Extended Bose–Hubbard model on the breathing pyrochlore lattice at fixed chemical potential: moment bootstrap

Each site of the infinite breathing pyrochlore lattice (up and down tetrahedra share corners) holds any number of bosons, n = b†b. A site has 3 up bonds and 3 down bonds.
H = −Σ_up (b_i†b_j + h.c.) − ½ Σ_down (b_i†b_j + h.c.) + 3 Σ_up n_i n_j + (3/2) Σ_down n_i n_j + 15 Σ n_i(n_i − 1) − 8 Σ n_i.
Bound e, the lowest energy per site over all particle numbers.

Bounds and proved ranges are rounded outwards (lower ends down, upper ends up). Gaps come from the rounded bounds.

For a first lower bound, dropping (b_i − b_j)†(b_i − b_j) ≥ 0 and n_i n_j ≥ 0 from every bond leaves 15n(n − 1) − (25/2)n on each site. For n = 0, 1, 2, … this convex function starts 0, −25/2, 5, 105/2, so e ≥ −25/2.

Trial states give the upper bounds −3.678 from a mean-field product with ⟨n⟩ = 0.57 and |⟨b⟩| = 0.58; −3.981 from a product of clusters of 4 sites.

The bootstrap works with the moments of a large periodic lattice's ground state, which stays a ground state when averaged over the space group, complex conjugation and the global phase. Let 1 be a neighbour of site 0 across an up bond and 2 be a neighbour across a down bond, and average over the choices. Then
e = −8⟨n⟩ + 15⟨b†²b²⟩ − 3⟨b₀†b₁⟩ − (3/2)⟨b₀†b₂⟩ + (9/2)⟨n₀n₁⟩ + (9/4)⟨n₀n₂⟩.
Minimizing this under constraints that the ground state obeys gives a lower bound. For any operators O, the matrix ⟨O†O′⟩ is positive (positivity), and ⟨[H, O]⟩ = 0 (stationarity). As no O can lower the energy, the matrix G(O, O′) = ½⟨O†[H, O′] + O′†[H, O]⟩ is positive too (stability). For example,
G(b, b) = 8⟨n⟩ − 30⟨b†²b²⟩ + 3⟨b₀†b₁⟩ + (3/2)⟨b₀†b₂⟩ − 9⟨n₀n₁⟩ − (9/2)⟨n₀n₂⟩
G(b†, b†) = −8 + (131/2)⟨n⟩ + 30⟨b†²b²⟩ − 3⟨b₀†b₁⟩ − (3/2)⟨b₀†b₂⟩ + 9⟨n₀n₁⟩ + (9/2)⟨n₀n₂⟩
G(n, n) = 3⟨b₀†b₁⟩ + (3/2)⟨b₀†b₂⟩
G(b², b²) = −14⟨b†²b²⟩ − 60⟨b†³b³⟩ + 6⟨b₀†²b₀b₁⟩ + 3⟨b₀†²b₀b₂⟩ − 18⟨b₀†²b₁†b₀²b₁⟩ − 9⟨b₀†²b₂†b₀²b₂⟩
G(b†b², b†b²) = −22⟨b†²b²⟩ − 82⟨b†³b³⟩ − 30⟨b†⁴b⁴⟩ + 6⟨b₀†²b₀b₁⟩ + 3⟨b₀†²b₀b₂⟩ − 9⟨b₀†²b₁†b₀²b₁⟩ − (9/2)⟨b₀†²b₂†b₀²b₂⟩ + 3⟨b₀†³b₀²b₁⟩ + (3/2)⟨b₀†³b₀²b₂⟩ − 9⟨b₀†³b₁†b₀³b₁⟩ − (9/2)⟨b₀†³b₂†b₀³b₂⟩
G(b†², b†²) = 28 + 470⟨n⟩ + 374⟨b†²b²⟩ + 60⟨b†³b³⟩ − 12⟨b₀†b₁⟩ − 6⟨b₀†b₂⟩ + 72⟨n₀n₁⟩ + 36⟨n₀n₂⟩ − 6⟨b₀†²b₀b₁⟩ − 3⟨b₀†²b₀b₂⟩ + 18⟨b₀†²b₁†b₀²b₁⟩ + 9⟨b₀†²b₂†b₀²b₂⟩
G(b, b†b²) = −22⟨b†²b²⟩ − 30⟨b†³b³⟩ + 3⟨b₀†²b₀b₁⟩ + (3/2)⟨b₀†²b₀b₂⟩ − 9⟨b₀†²b₁†b₀²b₁⟩ − (9/2)⟨b₀†²b₂†b₀²b₂⟩

The first rung is positivity for the operators 1, b₀², b₀³, and b, b† and n on site 0 and its 6 neighbours. Later rungs add stationarity and stability, which grow with the moments in use, and these groups of operators with their adjoints (not counting any that the first rung has):
hops (12 operators): b_i†b_j, n_j on bonds at site 0
far (36 operators): b within two steps
cubics (62 operators): b_i, n_i b_i, n_i b_j, b_i†b_j² on the hops' bonds
pairs (25 operators): b_i², b_i b_j there
quartics (37 operators): b_i†²b_i², b_i†²b_i b_j, n_i n_j there
integers: ⟨O†(n₀ − m)(n₀ − m − 1)O′⟩ is positive, for m = 0…3 and O of degree 2 or less
Each dual certificate is checked in interval arithmetic. Its residual is controlled by a priori bounds ⟨b†ᵏbᵏ⟩ ≤ 1.5, 0.60, 0.17, 0.071, … for k = 1, 2, …, which follow from G(bᵏ, bᵏ) ≥ 0.

Each row keeps the earlier constraints. Where there was a choice, the first column shows the gap that each candidate would leave, and the best was taken. Gaps to −3.981 are relative to the size of the best trial state's hopping energy, which is 1.59.
gap if added | added | moments | largest matrix | e ≥ | gap | seconds (other candidates excluded)
– | first rung | 11 | 8 | −6.044 | 130% | 0.04
– | stationarity and stability | 48 | 8 | −6.044 | 130% | 0.04
hops 68%, far 130%, cubics 31%, pairs 130%, quartics 130%, integers 124% | cubics | 126 | 38 | −4.479 | 31% | 0.1
hops 26%, far 30%, pairs 29%, quartics 26%, integers 31% | hops | 236 | 38 | −4.393 | 26% | 0.3
far 25%, pairs 25%, quartics 18%, integers 24% | quartics | 1266 | 57 | −4.274 | 18% | 5
far 17%, pairs 17%, integers 16% | integers | 1266 | 57 | −4.240 | 16% | 5
far 15%, pairs 16% | far | 2334 | 57 | −4.219 | 15% | 30
– | pairs | 2340 | 57 | −4.218 | 15% | 32
The last rung has 132 stationarity equations. Its gap is 42% without stability, 23% without quartics, 21% without hops, 18% without cubics, 16% without far, 16% without integers and still 15% without pairs or without stationarity.

Some optimal moments of the first and last rungs follow. They are uncertified, and quantities at an optimum use their unrounded values. Extremizing a moment on the last rung, with the energy held below the best trial state's, proves a range for it. A dash marks a first-rung moment that isn't in e, or a range that wasn't calculated.
moment | first rung | last rung | proved range
⟨n⟩ | 0.82 | 0.58 | 0.47 to 0.69
⟨b†²b²⟩ | 0.000 | 0.017 | 0.006 to 0.025
⟨b₀†b₁⟩ | 0.82 | 0.41 | 0.28 to 0.44
⟨b₀†b₂⟩ | 0.819 | 0.338 | –
⟨n₀n₁⟩ | 0.622 | 0.274 | –
⟨b†³b³⟩ | – | 0.0001 | –
At the last optimum, G(b, b†b²)² ≤ G(b, b) G(b†b², b†b²) reads 0.182² ≤ 2.06 × 0.0815. The density is strictly between 0 and 1, which excludes a Mott insulator of integer filling. In all, −4.218 ≤ e ≤ −3.981. Fitted to the last rung's moments, the operator A ≈ b₀ + 3.3n₀b₀ − 0.35 Σ_up b_j + 0.24 Σ_down b_j − 0.099n₀ Σ_up b_j − 0.078n₀ Σ_down b_j − 3.78 Σ_up n_j b_j + 1.72 Σ_down n_j b_j has ⟨A†A⟩ = 0.0015 before rounding, against 0.58 for its first term alone, so its square is a nearly tight constraint.

With stationarity, stability, cubics, hops and quartics added, at other chemical potentials:
coefficient of Σ n | e ≥ | trial state's e | ⟨n⟩
−1/2 | −0.97 | −0.79 | 0.18 to 0.38
−31/2 | −9.72 | −9.32 | 0.70 to 0.98
−23 | −16.76 | −16.52 | 0.91 to 1.03